Conserved strings in an Ising model with transverse fields on some sites on an open ladder of three rungs

Each site has a spin ½ with Pauli matrices X, Y, Z, and a string is a product of these. Find the lowest eigenvalue E₀, and the next, of
  (a) H = −3Z₁Z₂ − 3Z₁Z₃ − 3Z₂Z₄ − 3Z₃Z₄ − 3Z₃Z₅ − 3Z₄Z₆ − 3Z₅Z₆ − 2X₄
  (b) H = −2Z₁Z₂ − 2Z₁Z₃ − 4Z₂Z₄ − 3Z₃Z₄ − 4Z₃Z₅ − 2Z₄Z₆ − 2Z₅Z₆ − 2X₁ − 2X₄
  (c) H = 2Z₁Z₂ + 3Z₁Z₃ + 3Z₂Z₄ + 3Z₃Z₄ + 3Z₃Z₅ + 3Z₄Z₆ + 2Z₅Z₆ − 2X₁ − 2X₅

Lower bounds are rounded down. Percentages come from the rounded numbers as printed.

(a) A sum Σ aP of mutually anticommuting strings squares to Σ a², so it is at least −√(Σ a²). Splitting the terms into such groups,
  −2X₄ − 3Z₂Z₄ ≥ −√(4 + 9) = −√13
  −3Z₁Z₂ − 3Z₁Z₃ − 3Z₃Z₄ − 3Z₃Z₅ − 3Z₄Z₆ − 3Z₅Z₆ ≥ −18 (term by term)
and E₀ ≥ −18 − √13 ≥ −21.6056.

The independent strings q₁ = Z₁Z₂, q₂ = Z₁Z₃, q₃ = Z₃Z₅ and q₄ = Z₂Z₆ commute with each other and with every term, so each can be set to ±1. Since Z₃Z₄ = q₁q₂·Z₂Z₄, Z₄Z₆ = q₄·Z₂Z₄, Z₁Z₂ = q₁, Z₁Z₃ = q₂, Z₃Z₅ = q₃, Z₅Z₆ = q₁q₂q₃q₄,
  H = −3q₁ − 3q₂ − 3q₃ − 3q₁q₂q₃q₄ + (−3 − 3q₁q₂ − 3q₄)Z₂Z₄ − 2X₄.
Here Z₂Z₄ and X₄ anticommute. In a sector their sum is traceless, and gives a square root with either sign.

Each row is a sector. Its lowest level is the constant, if any, minus the length of each vector of coefficients.
q₁ q₂ q₃ q₄ | constant | coefficients of Z₂Z₄, X₄ | lowest level
+ + + + | −12 | (−9, −2) | −12 − √85 ≈ −21.220
+ + + − | −6 | (−3, −2) | −6 − √13 ≈ −9.606
+ + − + | 0 | (−9, −2) | −√85 ≈ −9.220
+ + − − | −6 | (−3, −2) | −6 − √13 ≈ −9.606
+ − + + | 0 | (−3, −2) | −√13 ≈ −3.606
+ − + − | −6 | (3, −2) | −6 − √13 ≈ −9.606
+ − − + | 0 | (−3, −2) | −√13 ≈ −3.606
+ − − − | 6 | (3, −2) | 6 − √13 ≈ 2.394
− + + + | 0 | (−3, −2) | −√13 ≈ −3.606
− + + − | −6 | (3, −2) | −6 − √13 ≈ −9.606
− + − + | 0 | (−3, −2) | −√13 ≈ −3.606
− + − − | 6 | (3, −2) | 6 − √13 ≈ 2.394
− − + + | 0 | (−9, −2) | −√85 ≈ −9.220
− − + − | 6 | (−3, −2) | 6 − √13 ≈ 2.394
− − − + | 12 | (−9, −2) | 12 − √85 ≈ 2.780
− − − − | 6 | (−3, −2) | 6 − √13 ≈ 2.394

Each choice of the q's and of the roots' signs holds two states. So E₀ = −12 − √85 ≈ −21.2195, with two states. The next level is −6 − √13, and the gap is 6 − √13 + √85 ≈ 11.6140. The first bound was 1.8% too low.

(b) Grouping the terms,
  −2X₁ − 2Z₁Z₂ ≥ −√(4 + 4) = −2√2
  −2X₄ − 4Z₂Z₄ ≥ −√(4 + 16) = −2√5
  −2Z₁Z₃ − 3Z₃Z₄ − 4Z₃Z₅ − 2Z₄Z₆ − 2Z₅Z₆ ≥ −13 (term by term)
and E₀ ≥ −13 − 2√2 − 2√5 ≥ −20.3006.

The independent strings q₁ = Z₂Z₃, q₂ = Z₃Z₅ and q₃ = Z₂Z₆ commute with each other and with every term, so each can be set to ±1. Since Z₁Z₃ = q₁·Z₁Z₂, Z₃Z₄ = q₁·Z₂Z₄, Z₄Z₆ = q₃·Z₂Z₄, Z₃Z₅ = q₂, Z₅Z₆ = q₁q₂q₃,
  H = −4q₂ − 2q₁q₂q₃ + (−2 − 2q₁)Z₁Z₂ − 2X₁ + (−4 − 3q₁ − 2q₃)Z₂Z₄ − 2X₄.
Here Z₁Z₂ and X₁ anticommute, and Z₂Z₄ and X₄ anticommute, while the two groups commute. In a sector both groups and their product are traceless, so each gives a square root with either sign.

q₁ q₂ q₃ | constant | coefficients of Z₁Z₂, X₁ | coefficients of Z₂Z₄, X₄ | lowest level
+ + + | −6 | (−4, −2) | (−9, −2) | −6 − 2√5 − √85 ≈ −19.692
+ + − | −2 | (−4, −2) | (−5, −2) | −2 − 2√5 − √29 ≈ −11.857
+ − + | 6 | (−4, −2) | (−9, −2) | 6 − 2√5 − √85 ≈ −7.692
+ − − | 2 | (−4, −2) | (−5, −2) | 2 − 2√5 − √29 ≈ −7.857
− + + | −2 | (0, −2) | (−3, −2) | −4 − √13 ≈ −7.606
− + − | −6 | (0, −2) | (1, −2) | −8 − √5 ≈ −10.236
− − + | 2 | (0, −2) | (−3, −2) | −√13 ≈ −3.606
− − − | 6 | (0, −2) | (1, −2) | 4 − √5 ≈ 1.764

Each choice of the q's and of the roots' signs holds two states. So E₀ = −6 − 2√5 − √85 ≈ −19.6917, with two states. The next level is −2 − 2√5 − √29, and the gap is 4 − √29 + √85 ≈ 7.8344. The first bound was 3.1% too low.

(c) Grouping the terms,
  −2X₁ + 3Z₁Z₃ ≥ −√(4 + 9) = −√13
  −2X₅ + 3Z₃Z₅ ≥ −√(4 + 9) = −√13
  2Z₁Z₂ + 3Z₂Z₄ + 3Z₃Z₄ + 3Z₄Z₆ + 2Z₅Z₆ ≥ −13 (term by term)
and E₀ ≥ −13 − 2√13 ≥ −20.2112.

The independent strings q₁ = Z₂Z₃, q₂ = Z₂Z₄ and q₃ = Z₃Z₆ commute with each other and with every term, so each can be set to ±1. Since Z₁Z₃ = q₁·Z₁Z₂, Z₅Z₆ = q₃·Z₃Z₅, Z₂Z₄ = q₂, Z₃Z₄ = q₁q₂, Z₄Z₆ = q₁q₂q₃,
  H = 3q₂ + 3q₁q₂ + 3q₁q₂q₃ + (2 + 3q₁)Z₁Z₂ − 2X₁ + (3 + 2q₃)Z₃Z₅ − 2X₅.
Here Z₁Z₂ and X₁ anticommute, and Z₃Z₅ and X₅ anticommute, while the two groups commute. In a sector both groups and their product are traceless, so each gives a square root with either sign.

q₁ q₂ q₃ | constant | coefficients of Z₁Z₂, X₁ | coefficients of Z₃Z₅, X₅ | lowest level
+ + + | 9 | (5, −2) | (5, −2) | 9 − 2√29 ≈ −1.770
+ + − | 3 | (5, −2) | (1, −2) | 3 − √5 − √29 ≈ −4.621
+ − + | −9 | (5, −2) | (5, −2) | −9 − 2√29 ≈ −19.770
+ − − | −3 | (5, −2) | (1, −2) | −3 − √5 − √29 ≈ −10.621
− + + | −3 | (−1, −2) | (5, −2) | −3 − √5 − √29 ≈ −10.621
− + − | 3 | (−1, −2) | (1, −2) | 3 − 2√5 ≈ −1.472
− − + | 3 | (−1, −2) | (5, −2) | 3 − √5 − √29 ≈ −4.621
− − − | −3 | (−1, −2) | (1, −2) | −3 − 2√5 ≈ −7.472

Each choice of the q's and of the roots' signs holds two states. So E₀ = −9 − 2√29 ≈ −19.7703, with two states. The next level is −3 − √5 − √29, and the gap is 6 − √5 + √29 ≈ 9.1491. The first bound was 2.2% too low.